A particle in a polyiamond of 31 triangles

·· ▲A ▼B ▲C ▼D ▲E ·· ·· ·· ··
▲F ▼G ▲H ▼I ▲J ▼K ▲L ▼M ▲N ▼O
▼P ▲Q ▼R ▲S ▼T ▲U ▼V ▲W ▼X ··
·· ▼Y ▲Z ▼a ▲b ▼c ▲d ▼e ·· ··

These equilateral triangles of side 1 are joined along their common edges. Bound the lowest eigenvalue λ₁ of the continuum −∇² with hard walls. How much must be known about the higher levels?

Bounds are rounded outwards (lower ones down, upper ones up), and the tabulated levels μ are rounded down and Ritz values up. Gaps come from the printed bounds.

The area is 31√3/4, so Faber–Krahn gives λ₁ ≥ 1.353. Along the three lattice directions, chord lengths ℓ are at most (5, 4, 4) in H, I, J, K, R, S and T; (4, 4, 4) in a; (5, 4, 3) in G, L, Q, U, V and W. Each chord costs at least π²/ℓ², |∇ψ|² is 2/3 of the three squared derivatives' sum, and no triangle, listed or not, has a smaller Σ1/ℓ² than the first, so λ₁ ≥ (2π²/3)(1/25 + 1/16 + 1/16) ≥ 1.085.

Crouzeix–Raviart functions are linear on each triangle and match only at edge midpoints. Their lowest level μ obeys μu = 16u − 4s, where s sums u over the other edges of an edge's two triangles. By Collatz–Wielandt, the largest s/u for any positive u on the 39 inner edges bounds μ from below:

edge | u | s | s/u ≤
AB | 18 | 30 + 32 = 62 | 3.445
AG | 30 | 18 + 30 + 61 = 109 | 3.634
BC | 32 | 18 + 33 + 65 = 116 | 3.625
CD | 33 | 32 + 65 + 22 = 119 | 3.607
CI | 65 | 32 + 33 + 81 + 90 = 236 | 3.631
DE | 22 | 33 + 47 = 80 | 3.637
EK | 47 | 22 + 83 + 65 = 170 | 3.618
FG | 30 | 30 + 17 + 61 = 108 | 3.600
FP | 17 | 30 + 31 = 61 | 3.589
GH | 61 | 30 + 30 + 81 + 79 = 220 | 3.607
HI | 81 | 65 + 61 + 79 + 90 = 295 | 3.642
HR | 79 | 61 + 81 + 62 + 84 = 288 | 3.646
IJ | 90 | 65 + 81 + 83 + 99 = 328 | 3.645
JK | 83 | 47 + 90 + 99 + 65 = 301 | 3.627
JT | 99 | 90 + 83 + 95 + 93 = 361 | 3.647
KL | 65 | 47 + 83 + 41 + 65 = 236 | 3.631
LM | 41 | 65 + 65 + 19 = 149 | 3.635
LV | 65 | 65 + 41 + 77 + 54 = 237 | 3.647
MN | 19 | 41 + 10 + 16 = 67 | 3.527
NO | 10 | 19 + 16 = 35 | 3.500
NX | 16 | 19 + 10 + 27 = 56 | 3.500
PQ | 31 | 17 + 62 + 31 = 110 | 3.549
QR | 62 | 79 + 31 + 31 + 84 = 225 | 3.630
QY | 31 | 31 + 62 + 19 = 112 | 3.613
RS | 84 | 79 + 62 + 95 + 70 = 306 | 3.643
ST | 95 | 99 + 84 + 70 + 93 = 346 | 3.643
Sa | 70 | 84 + 95 + 36 + 40 = 255 | 3.643
TU | 93 | 99 + 95 + 77 + 67 = 338 | 3.635
UV | 77 | 65 + 93 + 67 + 54 = 279 | 3.624
Uc | 67 | 93 + 77 + 39 + 34 = 243 | 3.627
VW | 54 | 65 + 77 + 27 + 27 = 196 | 3.630
WX | 27 | 16 + 54 + 27 = 97 | 3.593
We | 27 | 54 + 27 + 17 = 98 | 3.630
YZ | 19 | 31 + 36 = 67 | 3.527
Za | 36 | 70 + 19 + 40 = 129 | 3.584
ab | 40 | 70 + 36 + 39 = 145 | 3.625
bc | 39 | 67 + 40 + 34 = 141 | 3.616
cd | 34 | 67 + 39 + 17 = 123 | 3.618
de | 17 | 27 + 34 = 61 | 3.589

So μ ≥ 16 − 4×361/99 = 140/99, from JT. Liu's bound 1/λ₁ ≤ 1/μ + (0.1893h)² allows for what such functions miss on triangles of side h. With h = 1 it gives λ₁ ≥ 1.345. From above, take a continuous piecewise linear ψ with these values on the lattice with h = 1/2, where dots lie on the wall:

         ·   ·   ·   ·   ·
       ·   4   6   7   5   ·
     ·   6  11  13  12   8   ·   ·   ·   ·   ·
   ·   6  12  17  18  16  11   6   3   1   ·
 ·   4  11  17  20  20  17  12   7   3   ·
   ·   6  13  17  19  18  15  10   5   ·
     ·   7  12  15  15  13  10   5   ·
       ·   5   7   8   8   6   4   ·
         ·   ·   ·   ·   ·   ·   ·

With Σψ² = 6313 and Σψψ′ = 17138 over neighbouring pairs, λ₁ ≤ 32(18939 − 17138)/(18939 + 17138) ≤ 1.598. On finer meshes, the same two methods give:

h | edges | μ | lower | upper | gap/upper | time
1/2 | 171 | 1.5187 | 1.498 | 1.589 | 5.7% | 20 ms
1/4 | 714 | 1.534 | 1.528 | 1.555 | 1.7% | 40 ms
1/8 | 2916 | 1.53893 | 1.5376 | 1.5450 | 0.48% | 90 ms
1/16 | 11784 | 1.54046 | 1.5401 | 1.5423 | 0.14% | 1.1 s (also bounding λ₂ to λ₅)

The finest mesh also proves λ₂ ≥ ρ = 3.24. For a normalized trial state u of energy Λ < ρ and a field σ with div σ = −Λu, let η² = ∫|σ − ∇u|². Lehmann–Goerisch gives 1/λ₁ ≤ 1/Λ + ρη²/(Λ²(ρ − Λ)).

degree | triangles | η² | lower | upper Λ | gap/upper | time
2 | 124 | 0.00263 | 1.5382 | 1.5433 | 0.33% | 30 ms
4 | 124 | 0.00041 | 1.54067 | 1.54146 | 0.051% | 40 ms
2 | 160, graded | 0.00061 | 1.5406 | 1.5418 | 0.078% | 20 ms
4 | 196, graded | 2.3×10⁻⁶ | 1.5411852 | 1.5411896 | 0.00029% | 50 ms

Keep degree 4 without grading, whose lowest Ritz values are 1.54146, 3.252, 4.393 and 5.681. With n states, ρ must bound level n + 1 and exceed the n-th of these.

n | source of ρ | ρ | λ₁ ≥ | gap/1.54146
1 | two equal discs (Krahn–Szegő) | 2.70 | 1.54050 | 0.062%
1 | h = 1/2 | 3.09 | 1.54064 | 0.053%
1 | h = 1/4 | 3.20 | 1.54066 | 0.052%
1 | h = 1/16 | 3.24 | 1.54067 | 0.051%
2 | h = 1/16 | 4.38 | 1.54082 | 0.042%
4 | h = 1/16 | 6.87 | 1.54092 | 0.035%